Sums of squares for a spin-½ chain of period two with XZX, YY and Z terms

Each cell n ∈ ℤ has two spins ½, with Pauli matrices (Xₙ, Yₙ, Zₙ) and (X′ₙ, Y′ₙ, Z′ₙ), and

H = Σₙ [XₙZ′ₙXₙ₊₁ − Y′ₙYₙ₊₁ − 0.5 Zₙ].

Bound the ground-state energy per cell, e, by writing H as a constant plus squares.

Bounds are rounded outwards (lower ones down, upper ones up), but values after ≈ are rounded to the nearest. Gaps come from the printed numbers.

Term by term, e ≥ −2.5. Anticommuting terms do better: (−Y′₁Y₂ + X₂Z′₂X₃ − 0.5Z₂)² = 2.25, so e ≥ −1.5.

A square A†A has a nonnegative mean, and a Pauli string's lies in [−1, 1]. Write ≃ for equality once summed over translates.
A = 3 − Z₂ − 2Y′₁Y₂ + 2X₂Z′₂X₃ has A†A = 18 − 6Z₂ − 12Y′₁Y₂ + 12X₂Z′₂X₃ ≃ 18 − 6Z₁ − 12Y′₁Y₂ + 12X₁Z′₁X₂.
The summand of H is then ≃ (1/12) A†A − 3/2, so e ≥ −3/2 ≈ −1.5000. That does no better than the anticommuting sets.

Matrix-product states of bond dimension χ give e ≤ −1.48051 (χ = 2) and −1.48054 (χ = 4 to 32). The best product state found has −1.11803, which puts the correlation energy at about 0.36251. Gaps to −1.48054 below are fractions of that.

A semidefinite program finds the best squares built from all strings, of limited length, in a window of sites (ordered 1, 1′, 2, …), with leftover terms of H bounded by their size:

most factors | most sites spanned | window | strings | e ≥ | gap | time
1 | 1 | 4 | 13 | −2.119 | 176% | 0.02 s
1 | 1 | 12 | 37 | −2.119 | 176% | 0.02 s
2 | 2 | 4 | 40 | −2.032 | 152% | 0.03 s
2 | 2 | 10 | 112 | −1.50001 | 5.4% | 0.03 s
2 | 3 | 6 | 100 | −1.50001 | 5.4% | 0.05 s
3 | 3 | 4 | 112 | −2.032 | 152% | 0.04 s
3 | 3 | 6 | 208 | −1.50001 | 5.4% | 0.07 s
2 | 3 | 10 | 184 | −1.500 | 5.4% | 0.08 s
3 | 3 | 8 | 304 | −1.4825 | 0.54% | 0.2 s
3 | 3 | 12 | 496 | −1.4824 | 0.51% | 0.4 s
3 | 4 | 6 | 397 | −1.50001 | 5.4% | 0.2 s
4 | 4 | 6 | 640 | −1.50001 | 5.4% | 0.5 s
4 | 4 | 8 | 1024 | −1.48136 | 0.23% | 2 s

So −1.48136 ≤ e ≤ −1.48054. The lower bound comes from the row (4, 4, 8), by a separate certificate that is not printed.

uncertified mean | best row's optimum | trial state
XₙZ′ₙXₙ₊₁ | −0.654 | −0.653
Y′ₙYₙ₊₁ | 0.692 | 0.694
Zₙ | 0.271 | 0.265